Casimir inequalities for the spin-1 Heisenberg triangular tube

Each cell n ∈ ℤ has spins aₙ, bₙ and cₙ of length 1 (ħ = 1), and

H = Σₙ [aₙ·aₙ₊₁ + bₙ·bₙ₊₁ + cₙ·cₙ₊₁ + aₙ·bₙ + bₙ·cₙ + aₙ·cₙ].

Bound the ground-state energy per cell, e, in exact rationals by adding angular momenta.

Bounds are rounded outwards (lower ones down, upper ones up). The gap and percentages come from the printed bounds, and the one after “at most” is rounded up.

Averaged over n, let x = ⟨aₙ·aₙ₊₁ + bₙ·bₙ₊₁ + cₙ·cₙ₊₁⟩/3 and y = ⟨aₙ·bₙ + aₙ·cₙ + bₙ·cₙ⟩/3, so that e = 3x + 3y. A block here is two groups of spins, with one coupling inside each and one between them. The pairs in a group of total length A add up to [A(A + 1) − Σs(s + 1)]/2, and groups of lengths A ≥ B have a scalar product in [−B(A + 1), AB]. A block's lowest level, averaged over its images under the lattice's symmetries, is a linear inequality on the means, and a linear program combines these.

Single bonds give x ≥ −2 and y ≥ −2, so e ≥ −6 − 6 = −12.

Blocks of three spins:
- a₂·(a₁ + a₃) ≥ −1×(2 + 1), so x ≥ −3/2 (the last optimum had −2).
- (a₁ + b₁ + c₁)² ≥ 0 puts its three pairs' sum at or above (0 − 3×2)/2, so y ≥ −1 (was −2).
Then e = 3x + 3y ≥ −9/2 − 3 = −15/2 = −7.5. An optimal point is x = −3/2, y = −1. Such blocks of four, five or six gain nothing in x and y alone.

Bring in the uncoupled p = ⟨aₙ·bₙ₊₁ + aₙ·cₙ₊₁ + bₙ·aₙ₊₁ + bₙ·cₙ₊₁ + cₙ·aₙ₊₁ + cₙ·bₙ₊₁⟩/6 and q = ⟨aₙ·aₙ₊₂ + bₙ·bₙ₊₂ + cₙ·cₙ₊₂⟩/3, which must cancel in the end:
- With a₁ + b₂ + c₂ + a₃ of length 0, 1, 2, 3 or 4, 4 a₂·(a₁ + b₂ + c₂ + a₃) + a₁·b₂ + a₁·c₂ + a₁·a₃ + b₂·c₂ + b₂·a₃ + c₂·a₃ is at least −4, −11, −13, −14 or −14, so 8x + 9y + 4p + q ≥ −14.
- With b₁ + c₁ of length 0, 1 or 2, −2 a₂·(b₁ + c₁) + b₁·c₁ is at least 0 − 2 = −2, −2 − 1 = −3 or −4 + 1 = −3, so y − 4p ≥ −3.
- a₁·a₃ ≤ 1×1, so q ≤ 1.
Then e = (3/5)x + (3/10)(8x + 9y + 4p + q) + (3/10)(y − 4p) − (3/10)q ≥ −9/10 − 21/5 − 9/10 − 3/10 = −63/10 = −6.3. An optimal point is x = −3/2, y = −3/5, p = 3/5, q = 1.

All two-group blocks of up to six among seven consecutive spins (ordered a₁, b₁, c₁, a₂, …), with 5 unknowns, stay at −63/10. The uncoupled p and q were picked with hindsight, by trying subsets of the means in this program's certificate.

From above, take products of blocks in which two groups at full length are coupled to their least total spin. The projection theorem gives the moments, and a bond between blocks has their product. Periods of 1, 2 and 3 cells were searched.
- Single spins, repeated every two cells: point a₁, b₁, c₂ up and c₁, a₂, b₂ down. Then x = −1 and y = (2×1 − 4×1)/6 = −1/3, so e ≤ −4.
- Pairs: nothing lower was found.
- Up to four spins, repeated every two cells: couple b₁ + a₂ (spin 2) with a₁ to total spin 1, pointing up, so that, for example, ⟨a₁·b₁⟩ = −3/2, ⟨bᶻ₁⟩ = 3/4 and ⟨aᶻ₁⟩ = −1/2; likewise c₁ + b₂ with c₂, pointing down. Then x = (−2×3/2 − 2×3/8 − 2×9/16)/6 = −13/16 and y = (−2×3/2 − 2×9/16 + 2×3/8)/6 = −9/16, so e ≤ −33/8 = −4.125.

Numerically, weighted clusters of 8 spins certify e ≥ −6.311 (0.3 s for the best cluster tried), and a matrix-product state of bond dimension 32 certifies e ≤ −5.615 (2 s). The gap between the rational bounds −63/10 and −33/8 is 2.18, about 39% of |e| ≈ 5.615. By the numerical bounds, the rational lower bound's own error is at most 32% of that gap.

The matrix-product state has x = −1.243, y = −0.629, p = 0.458 and q = 0.782 (uncertified). Its excess over −63/10, which includes its own error, is the sum of each inequality's slack times its multiplier:

inequality | slack | multiplier | product
x ≥ −3/2 | 0.257 | 3/5 | 0.154
8x + 9y + 4p + q ≥ −14 | 1.009 | 3/10 | 0.303
y − 4p ≥ −3 | 0.539 | 3/10 | 0.162
q ≤ 1 | 0.218 | 3/10 | 0.065

These products, from the rounded means, add up to 0.684.